Tangent bounds for a 2D quantum dot with 14 electrons (8 up, 6 down) at coupling 8

In the 2D continuum and in oscillator units, 14 electrons (8 up, 6 down) have H = Σ (pᵢ² + rᵢ²)/2 + Σ 8/rᵢⱼ, with 91 pairs. Bound the lowest energy E.

Final and intermediate bounds are rounded outwards (lower ones down, upper ones up), with their coefficients rounded in the safe direction. Gaps come from the printed bounds.

1. No repulsion. The shells hold 1, 2, 3, 2 up and 1, 2, 3 down, with 22 quanta in all, so E ≥ 22 + 14 = 36.

2. One tangent. 1/r is convex in r², so 1/r ≥ 3/(2d) − r²/(2d³) for any d > 0, which leaves a solvable oscillator. The sum of rᵢⱼ² is the particle number times the sum of squared distances from the centre of mass, so only the relative modes soften, to a frequency Ω. Here Ω² = 1 − 112/d³ and the constant is 1092/d. Filling shells, the relative modes give at least 35Ω. At and near the optimized d:
d = 4.9: Ω = √(1 − 112/4.9³) ≥ 0.2191 and E ≥ 1 + 35·0.2191 + 1092/4.9 ≥ 231.5
d = 6.1: Ω = √(1 − 112/6.1³) ≥ 0.7117 and E ≥ 1 + 35·0.7117 + 1092/6.1 ≥ 204.9

3. A determinant. Fill the unit oscillator's orbitals, labelled by right and left circular quanta: (0,0) (1,0) (0,1) (2,0) (1,1) (0,2) (3,0) (0,3) for spin up; (0,0) (1,0) (0,1) (2,0) (1,1) (0,2) for spin down. The pair distribution follows from the form factors ⟨a|e^(ik·r)|b⟩, quoted without e^(−x/2), where x = k²/2. Each mode contributes the Laguerre polynomial Lₙ(y) on the diagonal, and the squared modulus (m!/n!)y^(n−m)[Lₘ^(n−m)(y)]² between m < n quanta, with y = x/2.
The diagonal form factors sum to 14 − 11x + 7x²/4 − x³/24, whose square is 196 − 308x + 170x² − 119x³/3 + 191x⁴/48 − 7x⁵/48 + x⁶/576.
Exchange removes the sum of all squared moduli, 8 + 11x²/2 − x³ + 23x⁴/96 + x⁵/96 + x⁶/576 (spin up) and 6 + 4x² − x³ + x⁴/4 (spin down).
Halving the rest, Σ⟨e^(ik·rᵢⱼ)⟩ = (91 − 154x + 321x²/4 − 113x³/6 + 335x⁴/192 − 5x⁵/64)e^(−x). By Fourier transformation, xʲe^(−x) adds to ⟨rˢ⟩ the Gaussian's value times (−s/2)(1 − s/2)…(j − 1 − s/2).
In Σ⟨1/rᵢⱼ⟩ the powers of x count as 1, 1/2, 3/4, 15/8, … times √(π/2), which gives (91 − 77 + 963/16 − 565/16 + 11725/1024 − 4725/2048)·√(π/2) ≤ 60.182.
No particle can lose a quantum, so the centre of mass is in its ground state, and the relative motion has the oscillator energy 22 + 13 = 35, half of it kinetic.

4. The upper bound. Stretching only the relative coordinates by t gives ⟨H⟩ ≤ 1 + 35/(2t²) + 35t²/2 + 481.46/t. At t = 2.4, E ≤ 305.5.

Result: 231.5 ≤ E ≤ 305.5. The gap is 27.5% of the trial energy's rise above step 1, 269.5. The trial state's pairs have an rms distance of 2.4·√(14·35/91) ≈ 5.57 and a mean 1/r of 0.276, where step 2's tangent at d = 4.9 credits them with 0.174.

The single tangent and the same determinant at other couplings, with gaps relative to the upper bound's rise above 36:
Coupling 1.6: 88.96 ≤ 1 + 35·√(1 − 22.4/3.16³) + 218.4/3.16 ≤ E ≤ 1 + (35/2)(1.5² + 1/1.5²) + 96.2912/1.5 ≤ 112.35, a gap of 30.6%
Coupling 4.8: 167.67 ≤ 1 + 35·√(1 − 67.2/4.2³) + 655.2/4.2 ≤ E ≤ 1 + (35/2)(2.06² + 1/2.06²) + 288.8736/2.06 ≤ 219.62, a gap of 28.3%
Coupling 12: 300.7 ≤ 1 + 35·√(1 − 168/5.6³) + 1638/5.6 ≤ E ≤ 1 + (35/2)(2.8² + 1/2.8²) + 722.184/2.8 ≤ 398.4, a gap of 27.0%
Coupling 20: 420.2 ≤ 1 + 35·√(1 − 280/6.6³) + 2730/6.6 ≤ E ≤ 1 + (35/2)(3.3² + 1/3.3²) + 1203.64/3.3 ≤ 558.0, a gap of 26.4%
Coupling 40: 664.7 ≤ 1 + 35·√(1 − 560/8.26³) + 5460/8.26 ≤ E ≤ 1 + (35/2)(4.1² + 1/4.1²) + 2407.28/4.1 ≤ 883.4, a gap of 25.8%